Weighted clusters for the SU(4) Heisenberg model on the bilayer square-kagome lattice, J = (1, 1, 1, 1)

SU(4) spins, each with four colours, sit on the infinite bilayer square-kagome lattice. Its 2D cell has twelve sites (A1 to A4, B1 to B8), and B4(0,1) is B4 shifted by (0,1) cells. Each cell's 30 bonds form four symmetry classes:
class 1, J₁ = 1: A1–B1, A1–B2, A1–B4(0,1), A1–B5(0,1), A2–B3, A2–B6(0,1), A2–B7, A2–B8(0,1), A3–B1, A3–B2(−1,0), A3–B4, A3–B5(−1,0), A4–B3(−1,0), A4–B6, A4–B7, A4–B8(−1,0) (in a layer, making separate nets)
class 2, J₂ = 1: B1–B2, B1–B4, B2–B5, B3–B7, B3–B8, B4–B5, B6–B7, B6–B8 (in a layer, making squares)
class 3, J₃ = 1: A1–A2, A3–A4 (rungs, making dimers)
class 4, J₄ = 1: B1–B7, B2–B3, B4–B6, B5–B8 (rungs, making dimers)
H = Σ J Pᵢⱼ counts each bond once. Pᵢⱼ swaps two sites' colours. Bound the ground-state energy per site, e.

Bounds are rounded outwards (lower ones down, upper ones up). Unless stated otherwise, gaps and percentages come from the printed numbers.

Let p₁, p₂, p₃, p₄ be the means of ⟨P⟩ over each class. Then e = (4/3)p₁ + (2/3)p₂ + (1/6)p₃ + (1/3)p₄. The contents of Young diagrams with at most four rows show 4p₁ + p₃ ≥ −3 on a five-arm star (A1, A2, B1, B2, B4(0,1), B5(0,1)) and 2p₁ + 2p₂ + p₄ ≥ −3 on a five-arm star (B1, A1, A3, B2, B4, B7). Multiplying by 1/6 and 1/3 and summing gives e ≥ −1.5000.

Any state bounds e from above. These repeat a unit along the given cell vectors, perhaps with commuting or disjoint gates on top, so that interval arithmetic can evaluate them on the infinite lattice.
optimized unit | repeated by | e ≤
twelve unentangled spins | (1,0) (0,1) | 10⁻⁶
four 6-site clusters | (1,1) (1,−1) | −0.8011
four 6-site clusters joined by eight 2-site gates | (1,1) (1,−1) | −0.8211

For Anderson's cluster bound, spread one cell's total couplings, 16 for p₁, 8 for p₂, 2 for p₃ and 4 for p₄, over the matching terms in a cluster, to make an operator W. Averaged over its symmetry copies, ⟨W⟩ = 12e in the ground state, so e ≥ λ/12 for its lowest eigenvalue λ. The weights can be tuned, and other terms added with weights that cancel over equivalent places, since neither changes that average. These are four of 20 clusters tried with tuned weights, each the best trade-off of bound and simplicity in its size range, except II, picked as a weaker contrast:
I, a class-1 bond with five of its seven neighbours: A1, B1, B2, A2, B7, B4, A3
II, A1 with its five neighbours and one further site: A1, B1, B2, B4(0,1), B5(0,1), A2, B3
III, B1 with its five neighbours and three further sites: B1, B7, B2, B4, B5, A1, A3, A2, A4
IV, a triangle with seven of its nine neighbours: A1, B1, B2, A2, B3, B7, B4, B5, A3, A3(1,0)

The table has certified lower bounds on e, with the number of free weights in brackets. The gap is from a row's best bound to the best trial state's energy, relative to 1.4461, that state's depth below the infinite-temperature energy 0.625.
cluster | sites | bonds by class | equal weights | tuned weights | added pair terms | added three-site terms | gap | seconds
I | 7 | 5+2+1+1 | −1.7425 | −1.5813 (5) | −1.5755 (10) | −1.5702 (23) | 52% | 0.8
II | 7 | 5+2+1+1 | −1.8498 | −1.7969 (5) | −1.7600 (11) | −1.7157 (28) | 62% | 0.9
III | 9 | 6+4+2+1 | −1.5807 | −1.5436 (3) | −1.5117 (9) | not run | 48% | 1
IV | 10 | 8+5+1+2 | −1.5980 | −1.4823 (6) | −1.4597 (12) | not run | 44% | 6
On IV, tuned weights close 15% of the gap from −1.5980 and added pair terms 2.9%.

Number the sites of IV from 1 to 10. Each row's terms share its weight evenly.
for | terms | equal weight | mean in a ground state of that W | tuned weight
p₁ | 1–2, 1–3 | 4 | −0.690 | 8.16
p₁ | 2–9, 3–10 | 4 | −0.840 | 6.06
p₁ | 4–5, 4–6 | 4 | −0.853 | 2.06
p₁ | 7–9, 8–10 | 4 | −0.948 | −0.28
p₂ | 2–3 | 1.6 | −0.224 | 4.15
p₂ | 2–7, 3–8 | 3.2 | −0.676 | 4.02
p₂ | 5–6 | 1.6 | −0.838 | −0.38
p₂ | 7–8 | 1.6 | −0.214 | 0.21
p₃ | 1–4 | 2 | −0.267 | 2
p₄ | 2–6, 3–5 | 4 | −0.277 | 4
Equal weights let p₂ be −0.838 on 5–6 but −0.214 on the equivalent 7–8. Tuning gives these two terms the weights −0.38 and 0.21, and both means become −0.456 in a mixture of the tuned W's lowest states. For the Young diagrams [3,3,2,2], [4,2,2,2], [3,3,3,1], [4,3,2,1], [5,2,2,1], W's lowest levels are −17.7882, −17.7857, −17.5836, −17.5369, −17.3241, and no other sector goes below the least of them. With these rounded weights, interval Cholesky factorization proves W ≥ −17.7883, so e ≥ −1.4824. The table's −1.4823 comes from a separate certificate, with the weights tuned to seven decimals.

That optimum still tells apart operators that the lattice makes equivalent. Added terms equalize the sets (a), (b) and (c) in turn, each the best of up to four tried, using four of the six further free weights.
set | added terms | mean just before its turn | weight
(a) | P on 1–5, 1–6 | 0.148 | −0.09
(a) | P on 2–4, 3–4 | 0.213 | 0.83
(a) | P on 5–10, 6–9 | −0.189 | −0.74
(b) | P on 2–5, 3–6 | 0.413 | 0.31
(b) | P on 5–8, 6–7 | −0.170 | −0.31
(c) | P on 4–7, 4–8 | 0.226 | 0.19
(c) | P on 5–9, 6–10 | 0.148 | −0.19
The ten earlier weights are now 7.88, 6.76, 1.46, −0.1, 3.59, 4.25, −0.38, 0.54, 2, 4. With this rounding, W ≥ −17.5203, so e ≥ −1.4601, a gain of 0.0223. With unrounded weights, the three steps bring 65.3%, 31.4% and 3.3% of the gain. The table's −1.4597 comes from a separate certificate, with all twelve free weights tuned to seven decimals.

The best lower bound is the table's entry for IV with added pair terms, whose certificate isn't printed. So −1.4597 ≤ e ≤ −0.8211, which is 0.8211 to 1.4597 below the unentangled state's 0.
uncertified mean | optimum of cluster IV | best trial state | difference × coefficient in e
p₁ | −0.7876 | −0.3610 | 0.5688
p₂ | −0.4382 | −0.3205 | 0.0785
p₃ | −0.3021 | −0.2363 | 0.0110
p₄ | −0.2012 | −0.2604 | −0.0197
The last column adds up to 0.6386, which is cluster IV's gap.

Retuning cluster I, without added terms, at other values of J₂ gives these bounds, beside its uncertified means:
J₂ | e ≥ | p₁ | p₂ | p₃ | p₄
0.25 | −1.3573 | −0.77 | −0.27 | −0.50 | −0.59
0.5 | −1.4172 | −0.82 | −0.43 | −0.34 | −0.38
0.75 | −1.4947 | −0.84 | −0.50 | −0.27 | −0.25
1.25 | −1.6739 | −0.85 | −0.57 | −0.23 | −0.10
1.5 | −1.7720 | −0.82 | −0.61 | −0.27 | −0.06
2 | −2.0489 | −0.50 | −0.96 | −0.63 | −0.01